Testing the harmonic approximation for an oscillator with a non-polynomial term in four dimensions

(a) A particle in four dimensions has H = −∇² + V with V = 2r² + 2/√(1 + r²) (ħ²/2m = 1). E₀ is its lowest energy with angular momentum ℓ = 1. Let C be the estimate of E₀ from the harmonic approximation at the minimum of V. Prove or refute the claim E₀ ≥ C.
(b) As in (a), with V = 9r² + 2/√(1 + r²).

Bounds are rounded outwards (lower ones down, upper ones up), and in the proof C is rounded towards E₀. Gaps and percentages come from the rounded numbers as printed.

(a) Writing ψ = rYf(r), with Y a spherical harmonic, makes f a radial function in 6 dimensions, with ∇²f = f″ + 5f′/r and weight r⁵. Put y = 1/√(1 + r²) ∈ (0, 1], so that y′ = −ry³, r² = 1/y² − 1 and V = 2/y² − 2 + 2y.

V is least at r = 0, where V ≈ 2 + r², a 6-dimensional oscillator. So C = 2 + 6 = 8.

For real W(r), integrating ‖f′ + Wf‖² by parts gives H = A†A + U, with A = d/dr + W and U = V + div W − W², where div W = W′ + 5W/r. As A†A ≥ 0, E₀ ≥ inf U, and a number lies under U if the difference can be written with no negative term. With W = ar, U = (2 − a²)/y² + a² + 6a − 2 + 2y, and inf U is largest near a = 1.35. For W = 4r/3,
  div W = 8 and W² = 16/(9y²) − 16/9
  U = 2/(9y²) + 70/9 + 2y
  y²(U − 431/45) = 2/9 − 9y²/5 + 2y³ = (y − 3/5)²(3/5 + 2y) + 7/1125 ≥ 0
so E₀ ≥ 431/45 > 9.57. That exceeds C, so the claim is true here.

Upper bound. The mean energy of any trial state is at least E₀. Take f = φ = y⁶, so that f′/φ = −6ry². Averaging over the normalized φ², ⟨yⁿ⁺²⟩/⟨yⁿ⟩ = (n + 6)/(n + 12) and ⟨y⟩ = 160/231 (a ratio of beta functions), so ⟨1/y²⟩ = 5/2, ⟨y⟩ = 160/231, ⟨y²⟩ = 1/2 and ⟨y⁴⟩ = 2/7. Then
  kinetic = ⟨36y² − 36y⁴⟩ = 18 − 72/7 = 54/7
  potential = ⟨2/y² − 2 + 2y⟩ = 5 − 2 + 320/231 = 1013/231
and E₀ ≤ 54/7 + 1013/231 = 2795/231 < 12.10.

So 9.57 ≤ E₀ ≤ 12.10, a gap of 33% of the height above the bottom of the well (7.67). Numerically (uncertified) E₀ ≈ 9.671. On the same scale the lower bound misses it by 1.3%, and the upper by 32%. C = 8 lies below the numerical E₀ by 22% of that scale.

(b) Put y = 1/√(1 + r²) ∈ (0, 1], so that y′ = −ry³, r² = 1/y² − 1 and V = 9/y² − 9 + 2y.

V is least at r = 0, where V ≈ 2 + 8r², a 6-dimensional oscillator. So C = 2 + 6√8 = 2 + 12√2 < 18.98.

With W = ar, U = (9 − a²)/y² + a² + 6a − 9 + 2y, and inf U is largest near a = 2.94. For W = 47r/16,
  div W = 141/8 and W² = 2209/(256y²) − 2209/256
  U = 95/(256y²) + 4417/256 + 2y
  y²(U − 97/5) = 95/256 − 2747y²/1280 + 2y³ = 2y(y − 3/4)² + (81/95)(y − 95/144)² + 31y²/24320 ≥ 0
so E₀ ≥ 97/5 = 19.4. That exceeds C, so the claim is true here.

Upper bound. Take f = φ = y⁸, so that f′/φ = −8ry². Averaging over the normalized φ², ⟨yⁿ⁺²⟩/⟨yⁿ⟩ = (n + 10)/(n + 16) and ⟨y⟩ = 112/143 (a ratio of beta functions), so ⟨1/y²⟩ = 7/4, ⟨y⟩ = 112/143, ⟨y²⟩ = 5/8 and ⟨y⁴⟩ = 5/12. Then
  kinetic = ⟨64y² − 64y⁴⟩ = 40 − 80/3 = 40/3
  potential = ⟨9/y² − 9 + 2y⟩ = 63/4 − 9 + 224/143 = 4757/572
and E₀ ≤ 40/3 + 4757/572 = 37151/1716 < 21.65.

So 19.40 ≤ E₀ ≤ 21.65, a gap of 13% of the height above the bottom of the well (17.5). Numerically (uncertified) E₀ ≈ 19.451. On the same scale the lower bound misses it by 0.29%, and the upper by 13%. C ≈ 18.971 lies below the numerical E₀ by 2.7% of that scale.